Gap of a frustration-free condensate with 3 modes

N bosons with annihilators a, b, c have the Hamiltonian H/N, where H = 2B₁†B₁ + B₂†B₂ and
B₁ = a² − b²
B₂ = 4b² − c²
Bound the least nonzero level Δ as N → ∞.

All bounds are rounded outwards (lower ones down, upper ones up). The percentage width comes from the printed bounds.

H is a sum of positive terms hᵢⱼ, one for each pair of particles. On monomials in the creation operators it acts by differentiation, and is an integer matrix. Two particles: H = [[4,−4,0], [−4,36,−8], [0,−8,2]] on a²,b²,c²; and H = 0 on any other pair. So a pair term has norm at most 38.234.

Upper bounds. A condensate φ on which every B vanishes has zero energy. Move one boson to an eigenvector of the weighted sum of ∇B∇Bᵀ/|φ|². That state is an eigenstate of H/N up to an error of order 1/√N, so each nonzero eigenvalue x is at least Δ. For example, by amplitudes a:b:c,
1:1:2 has [[4,−4,0], [−4,36,−16], [0,−16,8]]/3, x(3x² − 48x + 64) = 0, so Δ ≤ (24 − 8√6)/3 ≤ 1.4681.

Lower bounds. H² sums products of pair terms that coincide (≥ 0), share one particle (T) or are disjoint (R ≥ 0). If T + tR ≥ κH for n particles and some fixed t, averaging over the n-subsets of N particles gives T + tR(n − 3)/(N − 3) ≥ κH(N − 2)/(n − 2). For large N the left side is at most H², so Δ ≥ κ/(n − 2). For n = 3, κ is the least generalized eigenvalue away from the zero mode. On the classes of connected states on which H acts:
a³,ab²,ac²: H = [[12,−4,0], [−12,36,−8], [0,−8,2]], T = [[96,−32,0], [−96,32,0], [0,0,0]], κ(κ − 8) = 0, κ = 0
a²b,b³,bc²: H = [[4,−12,0], [−4,108,−8], [0,−24,2]], T = [[32,−864,64], [−288,7776,−576], [64,−1728,128]], κ(κ − 72) = 0, κ = 0
a²c,b²c,c³: H = [[4,−4,0], [−4,36,−24], [0,−8,6]], T = [[0,0,0], [0,128,−96], [0,−32,24]], κ(κ − 4) = 0, κ = 0
That proves nothing.
For n = 4, t = 1, κ is the least generalized eigenvalue away from the zero mode. On the classes of connected states on which H acts:
a⁴,a²b²,a²c²,b⁴,b²c²,c⁴: H = [[24,−4,0,0,0,0], [−24,40,−8,−24,0,0], [0,−8,6,0,−4,0], [0,−4,0,216,−8,0], [0,0,−4,−48,38,−48], [0,0,0,0,−8,12]], T + R = [[480,−96,0,96,0,0], [−576,448,−64,−5184,192,0], [0,−64,16,384,−16,0], [96,−864,64,38880,−1728,384], [0,192,−16,−10368,784,−576], [0,0,0,384,−96,120]], 21κ⁵ − 4554κ⁴ + 146160κ³ − 1514496κ² + 5025792κ − 1441792 = 0, κ = 0.3161
a³b,ab³,abc²: H = [[12,−12,0], [−12,108,−8], [0,−24,2]], T + R = [[192,−960,64], [−960,7872,−576], [192,−1728,128]], κ² − 80κ + 512 = 0, κ = 40 − 8√17
a³c,ab²c,ac³: H = [[12,−4,0], [−12,36,−24], [0,−8,6]], T + R = [[96,−32,0], [−96,160,−96], [0,−32,24]], (κ − 4)(κ − 8) = 0, κ = 4
a²bc,b³c,bc³: H = [[4,−12,0], [−4,108,−24], [0,−24,6]], T + R = [[32,−864,192], [−288,8160,−1824], [64,−1824,408]], κ² − 76κ + 32 = 0, κ = 38 − 2√353
So Δ ≥ 0.158.

Lower bounds on Δ as n grows. Knabe's version uses only the n-particle gap ε and the pair term's norm, and the other columns are κ/(n − 2):
n | largest matrix | gap ε of H ≥ | Knabe (ε − 38.234)/(n − 2) | t = 0 | t = 1 | t = 100 | seconds
3 | 3 | 3.774 | none | none | none | none | 0.01
4 | 6 | 4.218 | none | none | 0.158 | 0.211 | 0.02
5 | 6 | 4.792 | none | 0.0204 | 0.282 | 0.520 | 0.03
7 | 10 | 6.284 | none | 0.0882 | 0.465 | 0.993 | 0.03
10 | 21 | 9.293 | none | 0.178 | 0.665 | 1.31 | 0.04
15 | 36 | 16.03 | none | 0.248 | 0.927 | 1.444 | 0.06
25 | 91 | 32.13 | none | 0.279 | 1.22 | 1.4652 | 0.1

So 1.4652 ≤ Δ ≤ 1.4681, a width of 0.20% of the upper bound. A worst state (uncertified) at n = 25, t = 100 has mean composition 19:16:65%, against 17:17:67% (100% in all before rounding) for the best condensate above.